A ladder of bounds on the lowest ¹Σ⁺, ³Σ⁺ and ³Π levels of BHe⁵⁺ at R = 2 bohr

Two electrons move in the continuum around fixed nuclei: B and He are a distance R apart, where R = 2. In atomic units Ĥ = h₁ + h₂ + 1/r₁₂, with h = −∇²/2 − 5/r_B − 2/r_He. Energies omit the nuclear repulsion, 10/2 = 5. The point group is C∞v, of whose rotations about the z axis only multiples of 45° are used to sort the states. In each of the sectors ¹Σ⁺ (totally symmetric), ³Σ⁺ and ³Π (transforming like x), the levels are E₀ ≤ E₁ ≤ …, with each multiplet counted once. Enclose E₀.

Bounds are rounded outwards (lower ones and ρ down, upper ones up). Percentage gaps come from the printed numbers.

The simplest bound unites the centres. With the hydrogen-like g_A = −∇²/2 − 7/r_A, h = (5/7)g_B + (2/7)g_He, so dropping the repulsion and filling each g's shells gives at least −49 for singlets (1s²) and −30.625 for triplets (1s 2s). The states of h below −1.59 are counted by the eigenvalues above 1 of its Birman–Schwinger kernel. Expanding that in 1300 Sturmians, with a bound on the rest, shows that eigenvalue number 19 is at most 0.967, so there are only 18: 8×σ + 4×π + δ. Gaussian orbitals |i⟩ approximate those, and 3×π + 6×σ + δ more allow for correlation. Bounds on their residuals prove h ≥ Σ eᵢ|i⟩⟨i| − 1.59(1 − P), where P projects on all 32. These are the main ones used below, with their radius about the centre of charge, their mean inverse distance from each kind of centre (which shows where they sit) and their e:

orbital | √⟨r²⟩ | ⟨1/r_B⟩ | ⟨1/r_He⟩ | e
1σ | 0.665 | 5.00 | 0.50 | −13.506
2σ | 1.23 | 0.86 | 1.43 | −4.852
1π | 1.18 | 1.26 | 0.50 | −4.089
3σ | 1.52 | 1.28 | 0.39 | −3.889
4σ | 1.4 | 0.98 | 1.43 | −3.827
2π | 1.8 | 0.62 | 0.69 | −2.556
5σ | 2.3 | 0.55 | 0.55 | −2.290
3π | 2.5 | 0.60 | 0.34 | −2.039
4π | 2.6 | 0.47 | 0.52 | −1.646

¹Σ⁺ has 14·15/2 (σ⊗σ) + 7·8/2 (π⊗π) + 2·3/2 (δ⊗δ) = 136 configurations. ³Σ⁺ has 14·13/2 (σ⊗σ) + 7·6/2 (π⊗π) + 2·1/2 (δ⊗δ) = 113 configurations. ³Π has 14·7 (σ⊗π) + 7·2 (π⊗δ) = 112 configurations. Without repulsion a configuration has its bare energy, the sum of its e. A state with an electron outside P is only known to lie above −13.506 − 1.59 = −15.096, a ceiling on every bound from these orbitals. Bazley's projection restores part of the repulsion: by Cauchy–Schwarz, 1/r₁₂ is at least the operator that is (Q r₁₂ Q)⁻¹ on a set Q of configurations and 0 elsewhere, so that replacement lowers every level.

Alone in Q, a configuration is lifted by 1/⟨r₁₂⟩, which is less than its true ⟨1/r₁₂⟩, while the others stay at their bare energies. The lowest few are:

sector | configuration | bare | ⟨r₁₂⟩ | bare + 1/⟨r₁₂⟩ | ⟨1/r₁₂⟩
¹Σ⁺ | (1σ)² | −13.506 − 13.506 = −27.012 | 0.4375 | −24.73 | 3.13
¹Σ⁺ | 1σ 2σ | −13.506 − 4.852 = −18.358 | 1.548 | −17.71 | 0.852
¹Σ⁺ | 1σ 3σ | −13.506 − 3.889 = −17.395 | 1.119 | −16.50 | 1.25
¹Σ⁺ | 1σ 4σ | −13.506 − 3.827 = −17.333 | 1.568 | −16.70 | 0.978
³Σ⁺ | 1σ 2σ | −13.506 − 4.852 = −18.358 | 1.566 | −17.72 | 0.771
³Σ⁺ | 1σ 3σ | −13.506 − 3.889 = −17.395 | 1.152 | −16.53 | 1.04
³Σ⁺ | 1σ 4σ | −13.506 − 3.827 = −17.333 | 1.596 | −16.71 | 0.840
³Σ⁺ | 1σ 5σ | −13.506 − 2.290 = −15.796 | 2.334 | −15.37 | 0.519
³Π | 1σ 1π | −13.506 − 4.089 = −17.595 | 1.069 | −16.66 | 1.14
³Π | 1σ 2π | −13.506 − 2.556 = −16.062 | 2.009 | −15.56 | 0.599
³Π | 1σ 3π | −13.506 − 2.039 = −15.545 | 2.229 | −15.10 | 0.569
³Π | 1σ 4π | −13.506 − 1.646 = −15.152 | 2.612 | −14.77 | 0.469

With Q made of all configurations of the lowest orbitals (8.6 s in all), each sector's first two levels are bounded as follows:

orbitals | size of Q in ¹Σ⁺ | E₀ ≥ | E₁ ≥ | size of Q in ³Σ⁺ | E₀ ≥ | E₁ ≥ | size of Q in ³Π | E₀ ≥ | E₁ ≥
1 | 1 | −24.727 | −18.358 | 0 | −18.358 | −17.395 | 0 | −17.595 | −16.062
2 | 3 | −24.716 | −17.707 | 1 | −17.720 | −17.395 | 0 | −17.595 | −16.062
4 | 4 | −24.711 | −17.706 | 1 | −17.720 | −17.395 | 2 | −16.659 | −16.062
5 | 7 | −24.671 | −17.705 | 3 | −17.718 | −17.333 | 3 | −16.655 | −16.062
8 | 13 | −24.649 | −17.677 | 7 | −17.693 | −16.624 | 8 | −16.642 | −15.545
13 | 22 | −24.643 | −17.669 | 13 | −17.686 | −16.622 | 18 | −16.620 | −15.543
18 | 47 | −24.628 | −17.667 | 34 | −17.684 | −16.597 | 36 | −16.617 | −15.534
26 | 79 | −24.570 | −17.656 | 61 | −17.676 | −16.581 | 72 | −16.577 | −15.508
32 | 136 | −24.251 | −17.645 | 113 | −17.669 | −16.537 | 112 | −16.545 | −15.501

For a normalized ψ of K symmetrized correlated Gaussians, λ = ⟨Ĥ⟩ is an upper bound and r = (Ĥ − λ)ψ is the residual. If λ < ρ ≤ E₁, then (Ĥ − E₀)(Ĥ − ρ) ≥ 0, which gives Temple's E₀ ≥ λ − ‖r‖²/(ρ − λ). Even with half its kinetic energy, h is certified to stay above −29. So with T the electrons' kinetic energy and any s > 0, Ĥ + c ≥ (T + s)/2 for c = 58 + s/2. Dividing the product by Ĥ + c discounts the residual's short wavelengths, and gives the weighted bound E₀ ≥ λ − μ(ρ + c)/(ρ − λ) for a certified μ ≥ 2⟨r|(T + s)⁻¹|r⟩. Both norms are rounded up far enough to cover the rounding of λ.

¹Σ⁺ has ρ = −17.645, s = 20 and c = 68:

K | λ | ‖r‖² | μ | Temple's bound | weighted bound | seconds
2 | −23.507 | 299 | 1.10 | −74.6 | −32.957 | 0.05
4 | −23.900 | 207 | 0.292 | −57.0 | −26.251 | 0.08
8 | −24.020 | 97.7 | 0.0329 | −39.4 | −24.280 | 0.2
16 | −24.0325 | 32.1 | 0.00238 | −29.06 | −24.0513 | 0.4
32 | −24.03353 | 12.2 | 0.000175 | −25.95 | −24.03491 | 0.9
64 | −24.0336016 | 4.18 | 7.22×10⁻⁶ | −24.688 | −24.0336586 | 2.3
128 | −24.03360394 | 3.02 | 1.13×10⁻⁶ | −24.507 | −24.03361285 | 6.6

In the last row ρ − λ = 6.38860394, so the weighted bound subtracts 1.13×10⁻⁶·50.355/6.38860394 ≤ 0.00000891.

³Σ⁺ has ρ = −16.537, s = 20 and c = 68:

K | λ | ‖r‖² | μ | Temple's bound | weighted bound | seconds
4 | −17.437 | 132 | 0.290 | −164.2 | −34.020 | 0.08
8 | −17.590 | 88.6 | 0.102 | −101.8 | −22.576 | 0.2
16 | −17.644 | 47.0 | 0.0270 | −60.2 | −18.900 | 0.4
32 | −17.658 | 23.2 | 0.00346 | −38.4 | −17.817 | 1.0
64 | −17.6603 | 8.06 | 0.000288 | −24.84 | −17.6735 | 2.4
128 | −17.66046 | 3.74 | 2.74×10⁻⁵ | −20.99 | −17.66172 | 6.5
256 | −17.660474 | 2.38 | 5.94×10⁻⁶ | −19.78 | −17.660747 | 21

In the last row ρ − λ = 1.123474, so the weighted bound subtracts 5.94×10⁻⁶·51.463/1.123474 ≤ 0.000273.

³Π has ρ = −15.501, s = 20 and c = 68 (its Gaussians also reach ³Φ, which Bazley's bound puts above −15.096):

K | λ | ‖r‖² | μ | Temple's bound | weighted bound | seconds
2 | −15.996 | 177 | 0.795 | −373.6 | −100.313 | 0.06
4 | −16.388 | 128 | 0.231 | −160.7 | −30.061 | 0.1
8 | −16.504 | 71.7 | 0.0403 | −88.0 | −18.614 | 0.3
16 | −16.526 | 32.6 | 0.00693 | −48.4 | −16.881 | 0.6
32 | −16.5303 | 13.6 | 0.000770 | −29.8 | −16.5696 | 1.4
64 | −16.53064 | 5.82 | 0.000138 | −22.19 | −16.53768 | 3.5
128 | −16.53068 | 3.67 | 4.60×10⁻⁵ | −20.10 | −16.53303 | 9.3

In the last row ρ − λ = 1.02968, so the weighted bound subtracts 4.60×10⁻⁵·52.499/1.02968 ≤ 0.00235.

Here are the lower bounds together. In brackets is each one's gap to the best upper bound, relative to the ionization energy (the ion's ground energy, from a separate trial function, less this level's upper bound: −13.501 + 24.033 = 10.532 for ¹Σ⁺, −13.501 + 17.660 = 4.159 for ³Σ⁺, −13.501 + 16.530 = 3.029 for ³Π).

method | ¹Σ⁺ | ³Σ⁺ | ³Π
united centres | −49 (237%) | −30.625 (312%) | −30.625 (465%)
bare | −27.012 (28%) | −18.358 (17%) | −17.595 (35%)
Bazley, one configuration | −24.727 (6.6%) | −17.720 (1.4%) | −16.660 (4.3%)
Bazley, 32 orbitals | −24.251 (2.1%) | −17.669 (0.21%) | −16.545 (0.47%)
Temple | −24.507 (4.5%) | −19.78 (51%) | −20.10 (118%)
weighted | −24.03361285 (0.000085%) | −17.660747 (0.0066%) | −16.53303 (0.078%)
E₀ ∈ | [−24.03361285, −24.03360394] | [−17.660747, −17.660474] | [−16.53303, −16.53068]

³Σ⁺ − ¹Σ⁺ is in [6.37285694, 6.37313885], and the first row whose bound on ³Σ⁺ proves that order is "bare". ³Π − ¹Σ⁺ is in [7.50057394, 7.50293285], and the first row whose bound on ³Π proves that order is "bare". Adding 5 for the centres puts ¹Σ⁺ above −19.034, at least 2.938 above separated ground-state B³⁺ + He²⁺ (at most −(5 − 5/16)² ≤ −21.972, by a screened 1s² trial function). Adding 5 for the centres puts ³Σ⁺ above −12.661, at least 1.839 above separated ground-state B⁴⁺ + He⁺ (−25/2 − 2 = −14.5). The lowest triplet is ³Σ⁺, as the same methods give ³Π ≥ −16.53303, ³Δ ≥ −15.155 and at least −15.096 in every other sector. The last trial functions have these means, which are not bounds (Σ runs over the electrons, and equivalent centres are averaged):

state | kinetic energy | r₁₂ | 1/r₁₂ | Σ1/r_B | Σ1/r_He
¹Σ⁺ | 22.023 | 0.483 | 2.814 | 9.373 | 1.003
³Σ⁺ | 14.524 | 1.81 | 0.630 | 5.662 | 2.251
³Π | 14.661 | 1.25 | 0.979 | 6.032 | 1.005